An exciton in one subband of a thick well in a magnetic field

The attraction v is the mean of 1/√(r² + z²) over a Gaussian separation z with standard deviation w = 1. In excitonic units the relative motion in the continuum plane has H = −½∇² + V, with V = −v + 0.125r² for equal masses and zero pseudomomentum in a field B = 1. Enclose E, the lowest level with angular momentum m = 2.

Bounds are rounded outwards (lower ones down, upper ones up), and coefficients so as to lower each tangent and raise the parabola. Gaps and percentages come from the printed numbers.

On radial functions, with measure r dr, H = −½(d²/dr² + (1/r)d/dr) + 2/r² + V. Near 0, v ≈ 0.7979 ln(2.119/r), and far out v ≈ 1/r − 0.5/r³. Since V ≥ −1/r, the Coulomb level with no nodes, n = 5/2, gives E ≥ −1²/(2·2.5²) = −2/25. V is convex in 1/r, so it lies above its tangent at r = 2.1, 1.595 − 3.113/r. Hence E ≥ 1.595 − 3.113²/(2·2.5²) ≥ 0.819. V is concave in r², so it lies below the parabola −0.5826 + 0.1588r² that touches at r = 2.3. Its frequency is ω = √0.3176, so E ≤ −0.5826 + 3ω ≤ 1.1081.

The positive function ψ = r² (r + 19)^(209) exp(−11.13r) has
  Hψ/ψ = V − 61.93845 + 0.325/r + 2353.67/(r + 19) − 21736/(r + 19)².
Interval arithmetic shows that this exceeds 1.04 everywhere, so by Barta's theorem E does too.
Some values, each from the unrounded v:
r | r·v | V | tangent | parabola | Hψ/ψ
0.07 | 0.191 | −2.72 | −42.9 | −0.582 | 3.63
0.2 | 0.380 | −1.90 | −14.0 | −0.576 | 1.41
0.6 | 0.663 | −1.06 | −3.59 | −0.525 | 1.05
1 | 0.790 | −0.665 | −1.52 | −0.424 | 1.07
2 | 0.913 | 0.0434 | 0.0385 | 0.0526 | 1.06
3 | 0.954 | 0.807 | 0.557 | 0.847 | 1.05
6 | 0.987 | 4.34 | 1.08 | 5.13 | 1.82
10 | 0.995 | 12.4 | 1.28 | 15.3 | 5.81

Temple's E ≥ ⟨H⟩ − variance/(ρ − ⟨H⟩) needs a floor ρ under all but one level of m = 2. The tangent at r = 2.6, with n = 7/2, gives 2.499 − 5.243²/(2·3.5²) ≥ 1.376. Counting nodes in a staircase below V gives ρ = 2.07. The trial φ = r² (1 + 1.7r)exp(−1.7r) has Hφ = r² (8.67 − 2.4565r)exp(−1.7r) + Vφ, so ⟨H⟩ ≈ 0.86700 − 0.46294 + 0.70069 = 1.10475, the first term being kinetic, with variance 0.108. Subtracting 0.108/0.965 gives E ≥ 0.99.

Lehmann's and Ritz's bounds from r² (1 + αr)exp(−αr), with a geometric sequence of α chosen afresh in each row. The moments (uncertified) are Ritz's, and the variance is that of the mixture with the highest Temple bound. Gaps are relative to the last ⟨v⟩.
functions | first α | ratio | ⟨r⟩ | ⟨v⟩ | variance | lower | upper | gap/⟨v⟩ | seconds, given the α
1 | 1.7 | – | 2.22 | 0.463 | 0.11 | 0.99 | 1.11 | 0.27 | 0.008
2 | 2 | 1.2 | 2.22 | 0.453 | 0.033 | 1.041 | 1.073 | 0.071 | 0.01
3 | 2.3 | 1.2 | 2.18 | 0.455 | 0.021 | 1.051 | 1.065 | 0.031 | 0.01
5 | 2 | 1.2 | 2.19 | 0.454 | 0.012 | 1.0575 | 1.0625 | 0.011 | 0.02
8 | 2 | 1.2 | 2.20 | 0.452 | 1.8e-4 | 1.06109 | 1.06127 | 4.0e-4 | 0.03
12 | 0.7 | 1.2 | 2.20 | 0.452 | 2.9e-5 | 1.061215 | 1.061238 | 5.1e-5 | 0.04
17 | 0.5 | 1.2 | 2.20 | 0.452 | 1.0e-6 | 1.06123468 | 1.06123568 | 2.2e-6 | 0.05

So 1.06123468 ≤ E ≤ 1.06123568. Half of the variance comes from r < 2.1 with one function, and from r < 4.3 with 17. Relative to ⟨v⟩, the earlier lower bounds fall short of the best upper one by 252% (Coulomb), 54% (tangent) and 4.7% (Barta).

Varying w:
w | tangent | parabola | lower | upper
0.35 | 0.785 | 1.082 | 1.01703 | 1.01705
0.7 | 0.799 | 1.0946 | 1.03988 | 1.03991
1 | 0.819 | 1.1081 | 1.06123 | 1.06124
1.4 | 0.844 | 1.1274 | 1.08846 | 1.08850
2.8 | 0.912 | 1.1869 | 1.16366 | 1.16370